Grand potential of free fermions on the square lattice with two types of bond at T = 1/2

The infinite square lattice has sites A, B, C and D in each cell (r₁,r₂). With a bare letter meaning cell 0, the bonds of type 1 are the translates of A–B, A–C, B–D and C–D; those of type 2 are the translates of A–B(−1,0), A–C(0,−1), B–D(0,−1) and C–D(−1,0). Spinless fermions hop with the one-particle matrix h, whose elements are −2 on type 1 and −1 on type 2, with site energies 2 measured from the chemical potential. With Boltzmann's constant 1, bound W = 1 − T ln 2 − Ω, where Ω is the grand potential per site.

Bounds are rounded outwards (lower ones down, upper ones up), and the gaps between them come from the printed numbers.

Over h's eigenvalues ε, Ω = ⟨ε⟩/2 − T⟨ln 2cosh(ε/2T)⟩. So W is the mean of g(x) = (1/2) ln cosh(√x) over the spectrum of x = h². As a sum of T ln(1 + x/ν²) over Matsubara frequencies ν, g has derivatives of alternating sign. The largest absolute row sum of h is 8, so x ≤ 64.

Summing the squares in a row of hᵏ gives the diagonal of h²ᵏ.
h²: 3×2² + 2×1² = 14; h⁴: 14² + 3×8² + 4×4² + 5×2² = 472; h⁶: 68² + 2×66² + 48² + 2×36² + 2×24² + 9×12² + 4×6² + 2×4² + 2×2² = 20864; h⁸: 472² + 2×400² + 384² + 2×224² + 2×216² + 4×128² + 120² + 4×96² + 4×48² + 4×32² + 4×24² + 6×16² + 2×8² + 4×4² = 1018048.

For k = 0, 1, …, the moments mₖ = ⟨xᵏ⟩ begin 1, 14, 472, 20864, 1018048, 52349824, 2788834816, 152535283712. The means of (64 − x)xᵏ begin 50, 424, 9344, 317248, 12805248, 561553920.

A Gauss, Radau or Lobatto rule replaces the spectrum by a few weighted nodes with the same moments up to order K, fixing none, one or both ends of x's range as nodes. The others are the roots of a polynomial that is orthogonal under the weight which vanishes at those ends. The rule integrates a Hermite interpolant of g, whose remainder has one sign, so rules with a node at 0 give lower bounds and the others upper bounds.
K = 1: Lobatto gives (25/32) g(0) + (7/32) g(64), so W ≥ 0.799.
   Gauss gives g(14), so W ≤ 1.525.
K = 2: Radau gives (69/118) g(0) + (49/118) g(236/7), so W ≥ 1.061.
   Radau gives (625/694) g(212/25) + (69/694) g(64) ≈ 1.0005 + 0.3632, so W ≤ 1.364.
K = 3: Lobatto gives 0.4806 g(0) + 0.4585 g(1168/53) + 0.06087 g(64) ≈ 0 + 0.917 + 0.222, so W ≥ 1.139.
   Gauss, from the roots of 23x² − 1188x + 5776, gives 0.7900 g(5.434) + 0.2100 g(46.22) ≈ 0.651 + 0.641, so W ≤ 1.292.
K = 4: Radau, from the roots of 361x² − 22942x + 235480, gives 0.3596 g(0) + 0.48809 g(12.871) + 0.1523 g(50.68) ≈ 0 + 0.7066 + 0.4893, so W ≥ 1.195.
   Radau, from the roots of 1497x² − 61982x + 245848, gives 0.735316 g(4.44327) + 0.229556 g(36.9609) + 0.03513 g(64) ≈ 0.52553 + 0.61824 + 0.12834, so W ≤ 1.273.
K = 5: Lobatto, from the roots of 92193x² − 4814570x + 37120984, gives 0.2846 g(0) + 0.5136 g(9.403) + 0.1768 g(42.82) + 0.02502 g(64) ≈ 0 + 0.610 + 0.517 + 0.091, so W ≥ 1.218.
   Gauss, from the roots of 21171x³ − 1798678x² + 37220376x − 113820992, gives 0.6761 g(3.686) + 0.2216 g(26.75) + 0.10234 g(54.523) ≈ 0.4219 + 0.4963 + 0.3424, so W ≤ 1.261.

Gaps are relative to the last row's midpoint, W ≈ 1.24, and some odd K are skipped.
K | W ≥ | W ≤ | gap/W
6 | 1.229 | 1.254 | 2.0%
7 | 1.234 | 1.249 | 1.2%
8 | 1.2379 | 1.2467 | 0.71%
10 | 1.2411 | 1.2444 | 0.27%
12 | 1.2421 | 1.2434 | 0.10%
14 | 1.24247 | 1.24298 | 0.041%
16 | 1.24263 | 1.24284 | 0.017%
18 | 1.242691 | 1.242775 | 0.0068%
20 | 1.242715 | 1.242751 | 0.0029%
These rules and 20 exact moments took 0.2 s. The high-temperature series begins 7/2 − 59/3 + 10432/45 − 1081676/315 ≈ −3218, with growing terms. At K = 8, knowing only x ≤ 128 gives W ≤ 1.2481, and having no ceiling W ≤ 1.2490, which multiply the gap by 1.2 and 1.3.

Now reverse the hopping's sign on the bonds A–B and A–C(0,−1) and their translates.
h²: 3×2² + 2×1² = 14; h⁴: 14² + 2×8² + 4×4² + 4×2² = 404; h⁶: 68² + 2×50² + 2×34² + 2×24² + 4×12² + 6×4² + 6×2² = 13784.
The moments become 1, 14, 404, 13784, 498640, 18471264, …, first differing at m₂. With the same K for both models, it takes K = 9 to prove that this lowers Ω, by W ≥ 1.2459 against the old bound, W ≤ 1.2453.